Casimir bounds for Fe₄Cu₄ as a ring of 4 with a dangling site on each vertex

Sites 1, 2, 3, 4 are Fe³⁺ (s = 5/2); sites 5, 6, 7, 8 are Cu²⁺ (s = 1/2). H = Σ J Sᵢ·Sⱼ over 8 bonds (model values, cm⁻¹):
J = 60 on 1–2, 1–4, 2–3, 3–4
J = 20 on 1–5, 2–6, 3–7, 4–8
Bound E₀, the lowest of its 20,736 energies, by splitting H into solvable pieces.

Bounds are rounded outwards (lower ones down, upper ones up). Gaps, the slack and its shares come from the printed numbers.

If H is a sum of pieces, E₀ is at least the sum of their lowest eigenvalues. S(A) sums the spins on the sites A, so S(A)² = Σ s(s+1) + 2Σ Sᵢ·Sⱼ. Two such spins of sizes a and b, coupled to c (written a ⊗ b → c), have S(A)·S(B) = [c(c+1) − a(a+1) − b(b+1)]/2. Images are under the 8 symmetries generated by (2 4)(6 8) and (1 2)(3 4)(5 6)(7 8).

Minimizing each bond, E₀ ≥ −4×60×(5/2)×(5/2 + 1) − 4×20×(1/2)×(5/2 + 1) = −2240. That would need S₁·S(2,4,5) = −2×8.75 − 1.75 = −19.25, below its minimum −16.25.

A star is a site with some of its neighbours. A linear program shares the couplings among stars:
  20 S₁·S(2,4,5) ≥ −20×(5/2)×(11/2 + 1) = −325; likewise S₂·S(1,3,6), S₃·S(2,4,7) and S₄·S(1,3,8)
  10 S₁·S(2,4) ≥ −10×(5/2)×(5 + 1) = −150; likewise S₂·S(1,3), S₃·S(2,4) and S₄·S(1,3)
Pairs in several pieces get their full J: 2×20 + 2×10 = 60 on 1–2 (and pairs equivalent by symmetry). So E₀ ≥ −4×325 − 4×150 = −1900. Bicliques such as S(1,3)·S(2,4) gain nothing.

Any state's mean energy bounds E₀ from above. A collinear state with 2, 4, 5, 7 down satisfies every bond and gives −4×375 − 4×25 = −1600. In a coupled state Sᵢ acts as gᵢS(A) (projection theorem), with g = 1 at first. Joining A to B adds the energy K times the product S(A)·S(B), where K = Σ J gᵢgⱼ over the bonds between them:
  Align S(1,3,6,8) to 6: g = 1/12 for s = 1/2 and 5/12 for s = 5/2.
  Align S(2,4,5,7) to 6: g = 1/12 for s = 1/2 and 5/12 for s = 5/2.
  S(1,3,6,8) with S(2,4,5,7), 6 ⊗ 6 → 0: product (0 − 42 − 42)/2 = −42, K = 4×60×(5/12)×(5/12) + 4×20×(1/12)×(5/12) = 400/9, energy −5600/3.
So E₀ ≤ −5600/3, with S = 0.

method | certified E₀ | relative gap to −1877.38
8 bonds | ≥ −2240.0 | 19%
+ 16 stars | ≥ −1900.0 | 1.2%
+ 1 biclique | ≥ −1900.0 | 1.2%
+ mixtures of S(A)², S(B)², S(A)·S(B) (0.1 s) | ≥ −1900.0 | 1.2%
SDP, ⟨O†O⟩ ≥ 0 for O linear in the spins (7 moments, <0.1 s) | ≥ −2305.0 | 23%
SDP, O quadratic (60 moments, 0.1 s) | ≥ −1877.76 | 0.020%
collinear | ≤ −1600.0 | 15%
coupled | ≤ −1866.6 | 0.57%
diagonalization (blocks ≤ 360, 0.2 s) | −1877.39 to −1877.38 | 0

Uncertified ⟨Sᵢ·Sⱼ⟩, averaged over images, in the ground state (coupled state in brackets): −7.37 (−7.29) on 1–2, −1.37 (−1.46) on 1–5. The last split's slack, −1877.38 + 1900 = 22.62, divides among its pieces by how far their means in that state (from unrounded correlations) exceed their minima:
piece | mean | minimum | share with images
20 S₁·S(2,4,5) | −322.05 | −325 | 52%
10 S₁·S(2,4) | −147.3 | −150 | 48%

Diagonalization finds S = 0 for the ground state. It puts other total spins, led by 1, above −1863.1, so at least 14.28 cm⁻¹ higher.